A lower bound from an effective Hamiltonian: two C–H σ bonds and one lone pair of 1,2-dioxetane with its C2–H7 and C2–H8 bonds stretched to 1.65 Å

1,2-dioxetane (C₂H₄O₂, SMILES C1COO1, with its heavy atoms numbered from the left), with its C2–H7 and C2–H8 bonds stretched from 1.09 to 1.65 Å. We keep 6 electrons in 5 delocalized RHF/6-31G orbitals, named by their main parts, and freeze the other 26. Filled in the mean field: 1 = σ(C2–H7) + σ(C2–H8), 2 = p(O3) + σ(C2–H7) − σ(C2–H8), 3 = p(O3) − σ(C2–H7) + σ(C2–H8). Empty: 4 = σ*(C2–H7) + σ*(C2–H8), 5 = σ*(C2–H7) − σ*(C2–H8).
H = Σ h_pq E_pq + ½ Σ (pq|rs) (E_pq E_rs − δ_qr E_ps), where E_pq = a†_p↑ a_q↑ + a†_p↓ a_q↓. It is defined by these rounded integrals, in millihartree, with h_pq = h_qp and (pq|rs) = (qp|rs) = (rs|pq). Any others are small, and are set to zero.
h11 = −2365, h22 = −2402, h33 = −2068, h44 = −1854, h55 = −1874, h14 = −301, h23 = −51, h25 = −112, h35 = 244
(11|11) = 495, (11|22) = 301, (11|33) = 377, (11|44) = 455, (11|55) = 434, (22|22) = 596, (22|33) = 367, (22|44) = 284, (22|55) = 338, (33|33) = 367, (33|44) = 371, (33|55) = 383, (44|44) = 456, (44|55) = 425, (55|55) = 473
(12|12) = 21, (13|13) = 87, (14|14) = 120, (15|15) = 46, (23|23) = 115, (24|24) = 11, (25|25) = 46, (34|34) = 75, (35|35) = 93, (45|45) = 103
(11|14) = 98, (11|23) = −68, (11|25) = 48, (11|35) = −33, (22|14) = 51, (22|23) = 150, (22|25) = −28, (22|35) = −94, (33|14) = 19, (33|23) = −3, (33|25) = 8, (33|35) = −19, (44|14) = 52, (44|23) = −65, (44|25) = 30, (44|35) = 3, (55|14) = 61, (55|23) = −55, (55|25) = 58, (55|35) = −53
(12|13) = −41, (12|15) = −1, (12|24) = −5, (12|34) = 22, (12|45) = 40, (13|15) = 16, (13|24) = 16, (13|34) = −58, (13|45) = −88, (14|23) = −1, (14|25) = 44, (14|35) = −81, (15|24) = 20, (15|34) = −48, (15|45) = −26, (23|25) = −45, (23|35) = −27, (24|34) = −26, (24|45) = −20, (25|35) = −37, (34|45) = 70

The aim is a lower bound on the lowest singlet level of one symmetry from a small matrix. The search is for the few configurations that have to be treated exactly. The exact low levels and their states were computed first, by diagonalization. No proof relies on them, but they were used to pose the problem, and help to choose the symmetry, where to start, which bounds to try or keep and when to stop. A ket such as |22u0d⟩ is the normalized, spin-adapted configuration with those occupations n1, n2, …, where u and d are single electrons that raise and lower the running spin by ½ (Condon–Shortley phases, creators in orbital order). Numbers are shown rounded, so 0.00 need not be exactly zero, and bounds are rounded outwards. Any number whose inputs aren't all shown comes from unrounded values, and a list of the lowest or largest may stop within a tie.

Setting up
Every term of H conserves the parity of n1 + n4. E₁ ≤ E₂ ≤ … are the levels of H on the 28 singlet configurations of 6 electrons with n1 + n4 even.
Measure energies from ⟨22200|H|22200⟩ = 2h11 + 2h22 + 2h33 + (11|11) + (22|22) + (33|33) + 4(11|22) + 4(11|33) + 4(22|33) − 2(12|12) − 2(13|13) − 2(23|23) = −2·2365 − 2·2402 − 2·2068 + 495 + 596 + 367 + 4·301 + 4·377 + 4·367 − 2·21 − 2·87 − 2·115 = −8478. The mean field of |22200⟩, F_pq = h_pq + Σ_r n_r [(pq|rr) − ½(pr|rq)], has F11 = −622, F22 = −606, F33 = −415, F44 = 160 and F55 = 251, with the rest at most 1 in size.
The lowest diagonal energies:
  |22200⟩ at 0
  ⟨22u0d|H|22u0d⟩ = F55 − F33 − (33|55) + 2(35|35) = 251 + 415 − 383 + 2·93 = 469
  ⟨u22d0|H|u22d0⟩ = F44 − F11 − (11|44) + 2(14|14) = 160 + 622 − 455 + 2·120 = 567
  |2u20d⟩ at 611, |22020⟩ at 639

Round 1
Gershgorin's theorem, with positive weights w, comes from a square (w_g c_f ± w_f c_g)² in the amplitudes of each two coupled configurations. Outside a chosen model space, it puts H above the diagonal matrix G_f = H_ff − R_f/w_f, with R_f = Σ |H_fg| w_g over the others outside. If the model space has m configurations, then by min-max level m + 1 is at least the lowest row G_f.
Take |22200⟩ as the model space. To reach a target t, start at w = 1 and keep raising each weight to the first whole number above R_f/(H_ff − t).
Take the target t = 0.2 H_ff − 190, the best for the fold below of ten that were tried, each raised by bisection as far as limited weights allow. 10 rows fall short, the worst needing 866/565 = 1.5 for |22u0d⟩, 856/644 = 1.3 for |u22d0⟩ and 1106/701 = 1.6 for |22020⟩. The weights settle at 30 for |22020⟩; 29 for |22u0d⟩; 24 for |u22d0⟩; 23 for |u2dud⟩; 22 for |22002⟩; 21 for |2u20d⟩ and |2ud20⟩; 6 to 20 for 20 more. For example:
  |22020⟩: 639 − (141·21 to |2ud20⟩ + 128·23 to |u2dud⟩ + 14610 to 12 others)/30 = −45
Let i and j run over a model space, and on the span of the other configurations let H be at least a diagonal matrix with entries b_f > e. Completing the square in their amplitudes folds them into the effective Hamiltonian M_ij = H_ij − Σ_f H_if H_fj/(b_f − e) (Löwdin's partitioning). As H − e has no more negative eigenvalues than M − e, and M falls as e rises, level k is at least the lesser of e and M's k-th eigenvalue.
Fold into |22200⟩, with b_f = 0.2 H_ff − 190 and e = −252. This e is a round value near the best one, which was found numerically. The largest terms:
  |22020⟩: coupling 75; H_ff = 639, b_f − e = 190
  |22002⟩: coupling 93; H_ff = 826, b_f − e = 227
  |u2dud⟩: coupling 129; H_ff = 964, b_f − e = 255
  |02220⟩: coupling 120; H_ff = 935, b_f − e = 249
Then:
  M11 = 0 − 129²/255 − 120²/249 − 93²/227 − … = −253.02
So E₁ ≥ −253.1.
A configuration with the coupling v to M's eigenvector costs the bound v²/(b_f − e), against a second-order estimate of v²/(H_ff − e). Moving it into the model space should save about the difference, but moving in a low configuration may instead raise every b_f.
Candidates:
  |22u0d⟩: H_ff = 469, v = 0, cost 0, estimate 0
  |22020⟩: H_ff = 639, v = 75, cost 30, estimate 6.3
  |22002⟩: H_ff = 826, v = 93, cost 38, estimate 8.0
  |u2dud⟩: H_ff = 964, v = 129, cost 65, estimate 14
  |02220⟩: H_ff = 935, v = 120, cost 58, estimate 12
Moving in each pair, with a new scan of the targets for each:
  |22u0d⟩ and |22020⟩, with t = 110: E₁ ≥ −182
  |22u0d⟩ and |22002⟩, with t = 60: E₁ ≥ −184
  |22u0d⟩ and |u2dud⟩, with t = 70: E₁ ≥ −201
  |22u0d⟩ and |02220⟩, with t = 0.2 H_ff − 80: E₁ ≥ −179
  |22020⟩ and |22002⟩, with t = 0.2 H_ff − 60: E₁ ≥ −185
  |22020⟩ and |u2dud⟩, with t = 60: E₁ ≥ −170
  |22020⟩ and |02220⟩, with t = 40: E₁ ≥ −179
  |22002⟩ and |u2dud⟩, with t = 0.2 H_ff − 80: E₁ ≥ −185
  |22002⟩ and |02220⟩, with t = 0.3 H_ff − 190: E₁ ≥ −168
  |u2dud⟩ and |02220⟩, with t = 0.2 H_ff − 100: E₁ ≥ −182

Round 2
Take |22200⟩, |22002⟩ and |02220⟩ as the model space.
Take the target t = 0.3 H_ff − 190. 11 rows fall short, the worst needing 818/518 = 1.6 for |22u0d⟩, 863/618 = 1.4 for |2u20d⟩ and 916/637 = 1.4 for |22020⟩. The weights settle at 35 for |22u0d⟩; 32 for |22020⟩; 30 for |u22d0⟩; 29 for |2u20d⟩; 28 for |2ud20⟩; 26 for |2ud02⟩; 24 for |u2dud⟩; 8 to 20 for 18 more. For example:
  |22u0d⟩: 469 − (99·32 to |22020⟩ + 74·30 to |u22d0⟩ + 12730 to 15 others)/35 = −49
Fold into |22200⟩, |22002⟩ and |02220⟩, with b_f = 0.3 H_ff − 190 and e = −168. The largest terms:
  |22020⟩: couplings 75, 103, 87; H_ff = 639, b_f − e = 170
  |u2udd⟩: couplings 57, 140, 140; H_ff = 918, b_f − e = 253
  |u2dud⟩: couplings 129, −95, −95; H_ff = 964, b_f − e = 267
  |02202⟩: couplings 46, 87, 103; H_ff = 1070, b_f − e = 299
  |02022⟩: couplings 0, 120, 93; H_ff = 1611, b_f − e = 461
Then:
  M11 = 0 − 129²/267 − 75²/170 − 64²/305 − … = −152.7
  M22 = 826 − 140²/253 − 103²/170 − 95²/267 − … = 488.7
  M33 = 935 − 140²/253 − 87²/170 − 103²/299 − … = 648.9
  M23 = 0 − 140·140/253 − 103·87/170 − 95·95/267 + … = −218.4
  M13 = 120 + 129·95/267 − 75·87/170 − 57·140/253 + … = 69.0
M's lower triangle:
  |22200⟩: −152.67
  |22002⟩: 51.6, 488.66
  |02220⟩: 69.0, −218.4, 648.9
Its eigenvalues are −166.7, 349.4 and 802.2. So E₁ ≥ −168.
The eigenvector for E₁ is (0.99, −0.12, −0.11). Candidates:
  |22u0d⟩: H_ff = 469, v = 5.6, cost 0.26, estimate 0.049
  |22020⟩: H_ff = 639, v = 52, cost 16, estimate 3.4
  |u2dud⟩: H_ff = 964, v = 149, cost 83, estimate 20
  |ud2ud⟩: H_ff = 1089.5, v = −67, cost 15, estimate 3.6
Moving in each pair, with a new scan of the targets for each:
  |22u0d⟩ and |22020⟩, with t = 0.2 H_ff + 40: E₁ ≥ −141.5
  |22u0d⟩ and |u2dud⟩, with t = 0.2 H_ff + 30: E₁ ≥ −113.9
  |22u0d⟩ and |ud2ud⟩, with t = 150: E₁ ≥ −121.8
  |22020⟩ and |u2dud⟩, with t = 0.4 H_ff − 210: E₁ ≥ −109.0
  |22020⟩ and |ud2ud⟩, with t = 120: E₁ ≥ −138.8
  |u2dud⟩ and |ud2ud⟩, with t = 100: E₁ ≥ −122.7

Round 3
Take |22200⟩, |22002⟩, |02220⟩, |22020⟩ and |u2dud⟩ as the model space.
Take the target t = 0.4 H_ff − 210. 10 rows fall short, the worst needing 667/491 = 1.4 for |22u0d⟩, 848/577 = 1.5 for |2u20d⟩ and 1260/915 = 1.4 for |2ud02⟩. The weights settle at 31 for |2u20d⟩; 29 for |2ud02⟩; 27 for |22u0d⟩; 24 for |2ud20⟩; 23 for |u22d0⟩ and |uu2dd⟩; 6 to 22 for 17 more. For example:
  |2u20d⟩: 611 − (122·22 to |20202⟩ + 86·29 to |2ud02⟩ + 12461 to 14 others)/31 = 42
Fold into |22200⟩, |22002⟩, |02220⟩, |22020⟩ and |u2dud⟩, with b_f = 0.4 H_ff − 210 and e = −109. The largest terms:
  |22u0d⟩: couplings 0, −48, 0, 99, −52; H_ff = 469, b_f − e = 87
  |2ud20⟩: couplings 37, 0, 58, −141, −42; H_ff = 1055, b_f − e = 321
  |u22d0⟩: couplings 0, 0, −65, 82, −64; H_ff = 567, b_f − e = 126
  |u2udd⟩: couplings 57, 140, 140, −83, 80; H_ff = 918, b_f − e = 266
  |02202⟩: couplings 46, 87, 103, 0, −128; H_ff = 1070, b_f − e = 327
  |02022⟩: couplings 0, 120, 93, 46, 129; H_ff = 1611, b_f − e = 543
Then:
  M11 = 0 − 57²/266 − 64²/335 − 52²/369 − … = −52.3
  M22 = 826 − 140²/266 − 48²/87 − 120²/543 − … = 597.1
  M33 = 935 − 140²/266 − 65²/126 − 103²/327 − … = 736.8
  M44 = 639 − 99²/87 − 141²/321 − 82²/126 − … = 334.4
  M23 = 0 − 140.3·140.3/266.2 − 87·103/327 − 120·93/543 = −121.9
M's lower triangle:
  |22200⟩: −52.3
  |22002⟩: 54.1, 597.07
  |02220⟩: 65.4, −121.88, 736.8
  |22020⟩: 106.5, 181.4, 184.6, 334.4
  |u2dud⟩: 133.0, −180.03, −151.31, −39.92, 753.76
Its eigenvalues are −108.9, 139.4, 574.6, 799.5 and 965.1. So E₁ ≥ −109.
The eigenvector for E₁ is (0.96, −0.09, −0.08, −0.18, −0.19). Candidates:
  |22u0d⟩: H_ff = 469, v = −3.1, cost 0.11, estimate 0.017
  |2u20d⟩: H_ff = 611, v = −6.3, cost 0.28, estimate 0.055
  |2ud20⟩: H_ff = 1055, v = 63, cost 12, estimate 3.4
  |2ud02⟩: H_ff = 1175, v = 64, cost 11, estimate 3.2
  |ud2ud⟩: H_ff = 1089.5, v = −60, cost 11, estimate 3.0
Moving in each pair, with a new scan of the targets for each:
  |22u0d⟩ and |2u20d⟩, with t = 320: E₁ ≥ −92.2
  |22u0d⟩ and |2ud20⟩, with t = 0.4 H_ff − 100: E₁ ≥ −92.6
  |22u0d⟩ and |2ud02⟩, with t = 270: E₁ ≥ −88.6
  |22u0d⟩ and |ud2ud⟩, with t = 240: E₁ ≥ −95.5
  |2u20d⟩ and |2ud20⟩, with t = 0.5 H_ff − 210: E₁ ≥ −91.9
  |2u20d⟩ and |2ud02⟩, with t = 0.4 H_ff − 60: E₁ ≥ −88.8
  |2u20d⟩ and |ud2ud⟩, with t = 0.4 H_ff − 90: E₁ ≥ −94.1
  |2ud20⟩ and |2ud02⟩, with t = 0.5 H_ff − 190: E₁ ≥ −88.6
  |2ud20⟩ and |ud2ud⟩, with t = 0.4 H_ff − 120: E₁ ≥ −89.6
  |2ud02⟩ and |ud2ud⟩, with t = 120: E₁ ≥ −82.1

Round 4
Take |22200⟩, |22002⟩, |02220⟩, |22020⟩, |u2dud⟩, |2ud02⟩ and |ud2ud⟩ as the model space.
Take the target t = 120. Three rows fall short, needing 579/349 = 1.7 for |22u0d⟩, 620/447 = 1.4 for |u22d0⟩ and 754/491 = 1.5 for |2u20d⟩. The weights settle at 2 for |22u0d⟩, |u22d0⟩, |2u20d⟩ and |2ud20⟩; 1 elsewhere. For example:
  |22u0d⟩: 469 − (74·2 to |u22d0⟩ + 120 to |02u2d⟩ + 425 to 11 others)/2 = 122.5
Fold into |22200⟩, |22002⟩, |02220⟩, |22020⟩, |u2dud⟩, |2ud02⟩ and |ud2ud⟩, with b_f = G_f and e = −82.1. The largest terms:
  |22u0d⟩: couplings 0, −48, 0, 99, −52, −77, 11; H_ff = 469, b_f − e = 205
  |2ud20⟩: couplings 37, 0, 58, −141, −42, 103, 91; H_ff = 1055, b_f − e = 662
  |20202⟩: couplings 46, 115, 0, 0, 0, −314, 36; H_ff = 1523, b_f − e = 636
  |u22d0⟩: couplings 0, 0, −65, 82, −64, 0, 26; H_ff = 567, b_f − e = 259
  |u2udd⟩: couplings 57, 140, 140, −83, 80, 54, −9.5; H_ff = 918, b_f − e = 486
  |uu2dd⟩: couplings −42, 0, −76, 0, −9.5, −99, 94; H_ff = 1064.5, b_f − e = 282
  |02202⟩: couplings 46, 87, 103, 0, −128, 58, 60; H_ff = 1070, b_f − e = 497
Then:
  M11 = 0 − 57²/486 − 42²/282 − 46²/497 − … = −22.9
  M22 = 826 − 140²/486 − 115²/636 − 87²/497 − … = 701.5
  M33 = 935 − 140²/486 − 103²/497 − 76²/282 − … = 816.0
  M44 = 639 − 99²/205 − 115²/301 − 141²/662 − … = 452.8
  M46 = 0 + 99·77/205 + 141·103/662 + 52·70/213 + … = 89.9
M's lower triangle:
  |22200⟩: −22.9
  |22002⟩: 60.1, 701.5
  |02220⟩: 78.8, −67.8, 816.0
  |22020⟩: 88.4, 132.4, 131.1, 452.8
  |u2dud⟩: 132.4, −128.9, −122.2, −89.9, 838.2
  |2ud02⟩: 43.0, −49.6, −69.3, 89.9, −51.0, 833.9
  |ud2ud⟩: −64.4, 2.3, 54.3, −6.7, 8.2, 82.3, 972.3
Its lowest eigenvalues are −82.0, 317.5, 650.4, 791.8 and 877.6. So E₁ ≥ −82.1.

A trial state for E₁
Let ψ be the normalized lowest state in a trial space of selected configurations, with the mean μ (an upper bound), the residual r = (H − μ)ψ and the variance σ² = |r|². Select |22200⟩, |22002⟩, |02220⟩, |22020⟩, |u2dud⟩, |2ud02⟩ and |ud2ud⟩. Then μ = −61.78 and σ² = 11600. Here ψ = 0.96|22200⟩ − 0.16|u2dud⟩ − 0.12|02220⟩ − 0.11|22002⟩ − 0.10|22020⟩ + 0.06|ud2ud⟩ − 0.06|2ud02⟩.
The largest |r| are 51 on |20202⟩, 50 on |02022⟩ and 48 on |2ud20⟩. Totals above each cut:
  above 50: one configuration, gain 1.6, share 22%
  above 30: four configurations, gain 6.8, share 79%
  above 20: six configurations, gain 7.5, share 89%
  above 10: 10 configurations, gain 8.4, share 97%
Here the gains are second-order estimates, and the shares are parts of |r|². Add all above 20, and then any whose new residuals are above it, which takes the trial space from seven to 15 configurations. Then μ = −70.7 and σ² = 1000.

Result
So E₁ lies in [−82.1, −70.7], a window of 11.4. Diagonalization gives E₁ = −71.46 and E₂ = 291 (computed).

A second case: one C–C σ bond and one C–H σ bond of 1,2-dioxetane with its C1–C2 bond stretched to 2.10 Å

1,2-dioxetane (C₂H₄O₂, SMILES C1COO1, with its heavy atoms numbered from the left), with its C1–C2 bond stretched from 1.52 to 2.10 Å. Bond lengths in Å: C2–H8 1.08. We keep 4 electrons in 4 localized RHF/6-31G* orbitals, and freeze the other 28. Filled in the mean field: 1 = σ(C2–H8), 2 = σ(C1–C2). Empty: 3 = σ*(C1–C2), 4 = σ*(C2–H8).
Now H has these integrals:
h11 = −2146, h22 = −1655, h33 = −1338, h44 = −1203, h12 = −81, h13 = 41, h14 = −136, h23 = 231, h24 = −31, h34 = 28
(11|11) = 716, (11|22) = 354, (11|33) = 373, (11|44) = 649, (22|22) = 514, (22|33) = 493, (22|44) = 349, (33|33) = 509, (33|44) = 368, (44|44) = 643
(12|12) = 17, (13|13) = 23, (14|14) = 156, (23|23) = 159, (24|24) = 13, (34|34) = 18
(11|12) = 1, (11|13) = 2, (11|14) = 12, (11|23) = −125, (11|24) = 18, (11|34) = −4, (22|12) = 22, (22|13) = −25, (22|14) = 68, (22|24) = 3, (22|34) = −7, (33|12) = 15, (33|13) = −19, (33|14) = 81, (33|24) = 1, (33|34) = −2, (44|12) = −1, (44|13) = 3, (44|14) = −11, (44|23) = −122, (44|24) = 14
(12|13) = −19, (12|14) = 9, (12|23) = −8, (12|24) = 11, (12|34) = −14, (13|14) = −4, (13|23) = 2, (13|24) = −13, (13|34) = 17, (14|23) = −43, (14|24) = −8, (14|34) = 6, (23|24) = −5, (23|34) = −2, (24|34) = −15

The aim is a lower bound on the lowest singlet level from a small matrix. The search is for the few configurations that have to be treated exactly. Again the exact levels and states were used to pose the problem, and help to choose where to start, which bounds to try or keep and when to stop.

Setting up
E₁ ≤ E₂ ≤ … are the levels of H on the 20 singlet configurations of 4 electrons.
Measure energies from ⟨2200|H|2200⟩ = 2h11 + 2h22 + (11|11) + (22|22) + 4(11|22) − 2(12|12) = −2·2146 − 2·1655 + 716 + 514 + 4·354 − 2·17 = −4990. The mean field of |2200⟩ has F11 = −739, F22 = −450, F33 = 212, F44 = 624, F12 = −58 and F34 = 15, with the rest at most 1 in size.
The lowest diagonal energies:
  |2200⟩ at 0
  ⟨2ud0|H|2ud0⟩ = F33 − F22 − (22|33) + 2(23|23) = 212 + 450 − 493 + 2·159 = 487 (σ(C1–C2) → σ*(C1–C2))
  ⟨u2d0|H|u2d0⟩ = F33 − F11 − (11|33) + 2(13|13) = 212 + 739 − 373 + 2·23 = 624 (σ(C2–H8) → σ*(C1–C2))
  |2020⟩ at 693

Round 1
Take |2200⟩ as the model space.
Take the target t = 380, the best for the fold below of ten that were tried, each raised by bisection as far as limited weights allow. Four rows fall short, the worst needing 479/107 = 4.5 for |2ud0⟩, 447/244 = 1.8 for |u2d0⟩ and 450/313 = 1.4 for |2020⟩. The weights settle at 8 for |2ud0⟩; 5 for |u2d0⟩; 3 for |2020⟩, |2u0d⟩ and |ud20⟩; 2 for |u20d⟩, |udud⟩, |20ud⟩ and |uudd⟩; 1 elsewhere. For example:
  |2ud0⟩: 487 − (47·5 to |u2d0⟩ + 156 to |0ud2⟩ + 431 to 13 others)/8 = 384
Solving numerically puts the best energy e for the fold below near −78. For comparison, first take e = 0.
Fold into |2200⟩, with b_f = G_f and e = 0. The largest terms:
  |2020⟩: coupling 159; H_ff = 693, b_f − e = 437
  |uudd⟩: coupling −52; H_ff = 1374.5, b_f − e = 809
  |udud⟩: coupling 56; H_ff = 1093.5, b_f − e = 424
  |0202⟩: coupling 156; H_ff = 1801, b_f − e = 1166
Then:
  M11 = 0 − 159²/437 − 156²/1166 − 56²/424 − … = −90.6
So E₁ ≥ −90.6. As e falls from 0, M rises at the rate Σ H_1f²/(b_f − e)² = 0.17 at first, so the two meet below −91/1.17 = −77, rounded up.
Fold into |2200⟩, with b_f = G_f and e = −78. The largest terms:
  |2020⟩: coupling 159; H_ff = 693, b_f − e = 515
  |uudd⟩: coupling −52; H_ff = 1374.5, b_f − e = 887
  |udud⟩: coupling 56; H_ff = 1093.5, b_f − e = 502
  |0202⟩: coupling 156; H_ff = 1801, b_f − e = 1244
Then:
  M11 = 0 − 159²/515 − 156²/1244 − 56²/502 − … = −79.0
So E₁ ≥ −79.
Candidates:
  |2ud0⟩: H_ff = 487, v = 0, cost 0, estimate 0
  |2020⟩: H_ff = 693, v = 159, cost 49, estimate 33
  |u2d0⟩: H_ff = 624, v = 1.4, cost 0.004, estimate 0.003
  |0202⟩: H_ff = 1801, v = 156, cost 20, estimate 13
Moving in each one, with a new scan of the targets for each, but keeping equal weights where they do nearly as well:
  |2ud0⟩, with t = 410: E₁ ≥ −74.1
  |2020⟩, with equal weights: E₁ ≥ −59.6
  |u2d0⟩, with t = 410: E₁ ≥ −74.1
  |0202⟩, with t = 380: E₁ ≥ −72.2

Round 2
Take |2200⟩ and |2020⟩ as the model space. Equal weights give:
  |2ud0⟩: 487 − (156 to |0ud2⟩ + 73 to |u02d⟩ + 72 to |u20d⟩ + 178.02 to 12 others) = 7.98
  |u2d0⟩: 624 − (144 to |ud20⟩ + 87 to |02ud⟩ + 47 to |2ud0⟩ + 158 to 12 others) = 188
The other 16 rows are at least 300. So E₃ ≥ 7.
Fold into |2200⟩ and |2020⟩, with b_f = G_f and e = −59.6. The largest terms:
  |ud20⟩: couplings −2.8, −74; H_ff = 943, b_f − e = 584
  |uudd⟩: couplings −52, −74; H_ff = 1374.5, b_f − e = 923
  |udud⟩: couplings 56, 15; H_ff = 1093.5, b_f − e = 491
  |0202⟩: couplings 156, 0; H_ff = 1801, b_f − e = 1406
  |0022⟩: couplings 0, 156; H_ff = 2496, b_f − e = 2171
Then:
  M11 = 0 − 156²/1406 − 56²/491 − 52²/923 − … = −27.3
  M22 = 693 − 156²/2171 − 74²/584 − 74²/923 − … = 662.9
  M12 = 159 − 52·74/923 − 56·15/491 − 2.8·74/584 + … = 152.6
M's lower triangle:
  |2200⟩: −27.33
  |2020⟩: 152.56, 662.9
Its eigenvalues are −59.55 and 695.1. So E₁ ≥ −59.6.
The eigenvector for E₁ is (0.98, −0.21). Candidates:
  |2ud0⟩: H_ff = 487, v = 0, cost 0, estimate 0
  |u2d0⟩: H_ff = 624, v = −0.95, cost 0.004, estimate 0.001
  |uudd⟩: H_ff = 1374.5, v = −35.5, cost 1.4, estimate 0.88
  |udud⟩: H_ff = 1093.5, v = 52, cost 5.4, estimate 2.3
  |0202⟩: H_ff = 1801, v = 153, cost 17, estimate 13
Moving in each pair, with a new scan of the targets for each, but keeping equal weights where they do nearly as well:
  |2ud0⟩ and |u2d0⟩, with equal weights: E₁ ≥ −59.01
  |2ud0⟩ and |uudd⟩, with equal weights: E₁ ≥ −55.66
  |2ud0⟩ and |udud⟩, with equal weights: E₁ ≥ −55.22
  |2ud0⟩ and |0202⟩, with t = 0.9 H_ff − 310: E₁ ≥ −53.85
  |u2d0⟩ and |uudd⟩, with equal weights: E₁ ≥ −55.49
  |u2d0⟩ and |udud⟩, with equal weights: E₁ ≥ −55.08
  |u2d0⟩ and |0202⟩, with t = 0.9 H_ff − 310: E₁ ≥ −53.83
  |uudd⟩ and |udud⟩, with equal weights: E₁ ≥ −54.13
  |uudd⟩ and |0202⟩, with equal weights: E₁ ≥ −52.90
  |udud⟩ and |0202⟩, with equal weights: E₁ ≥ −51.72

Round 3
Take |2200⟩, |2020⟩, |udud⟩ and |0202⟩ as the model space. Equal weights give:
  |2ud0⟩: 487 − (156 to |0ud2⟩ + 73 to |u02d⟩ + 72 to |u20d⟩ + 164 to 11 others) = 22
  |u2d0⟩: 624 − (144 to |ud20⟩ + 87 to |02ud⟩ + 47 to |2ud0⟩ + 129 to 10 others) = 217
The other 14 rows are at least 343. So E₅ ≥ 22.
Fold into |2200⟩, |2020⟩, |udud⟩ and |0202⟩, with b_f = G_f and e = −51.72. The largest terms:
  |20ud⟩: couplings −7.1, 31, −89, 0; H_ff = 1124, b_f − e = 785
  |ud20⟩: couplings −2.8, −74, 28, 0; H_ff = 943, b_f − e = 603
  |uudd⟩: couplings −52, −74, −242, −74; H_ff = 1374.5, b_f − e = 1231
  |ud02⟩: couplings 11, 0, 30, −75; H_ff = 1624, b_f − e = 1226
  |02ud⟩: couplings −5.7, 0, −59, 27; H_ff = 1551, b_f − e = 1222
  |0022⟩: couplings 0, 156, 56, 159; H_ff = 2496, b_f − e = 2378
Then:
  M11 = 0 − 52²/1231 − 23²/1479 − 11²/1226 − … = −2.88
  M22 = 693 − 156²/2378 − 74²/603 − 74²/1231 − … = 666.34
  M33 = 1093.50 − 242²/1231 − 89²/785 − 59²/1222 − … = 1022.47
  M44 = 1801 − 159²/2378 − 75²/1226 − 74²/1231 − … = 1778.01
  M34 = 15 − 242·74/1231 − 56·159/2378 + 30·75/1226 + … = −1.85
M's lower triangle:
  |2200⟩: −2.88
  |2020⟩: 155.32, 666.336
  |udud⟩: 44.72, 2.60, 1022.47
  |0202⟩: 153.24, −15.87, −1.85, 1778.01
Its eigenvalues are −51.72, 699.90, 1024.65 and 1791.11. So E₁ ≥ −51.72.

A trial state for E₁
Select |2200⟩, |2020⟩, |udud⟩ and |0202⟩. Then μ = −49.5 and σ² = 3600. Here ψ = 0.97|2200⟩ − 0.21|2020⟩ − 0.08|0202⟩ − 0.04|udud⟩.
The largest |r| are 48 on |0022⟩, 18 on |uudd⟩ and 18 on |0220⟩. Add all above 10, which takes the trial space from four to nine configurations. Then μ = −51.18 and σ² = 325.

Result
So E₁ lies in [−51.72, −51.1], a window of 0.62. Diagonalization gives E₁ = −51.406 and E₂ = 444 (computed).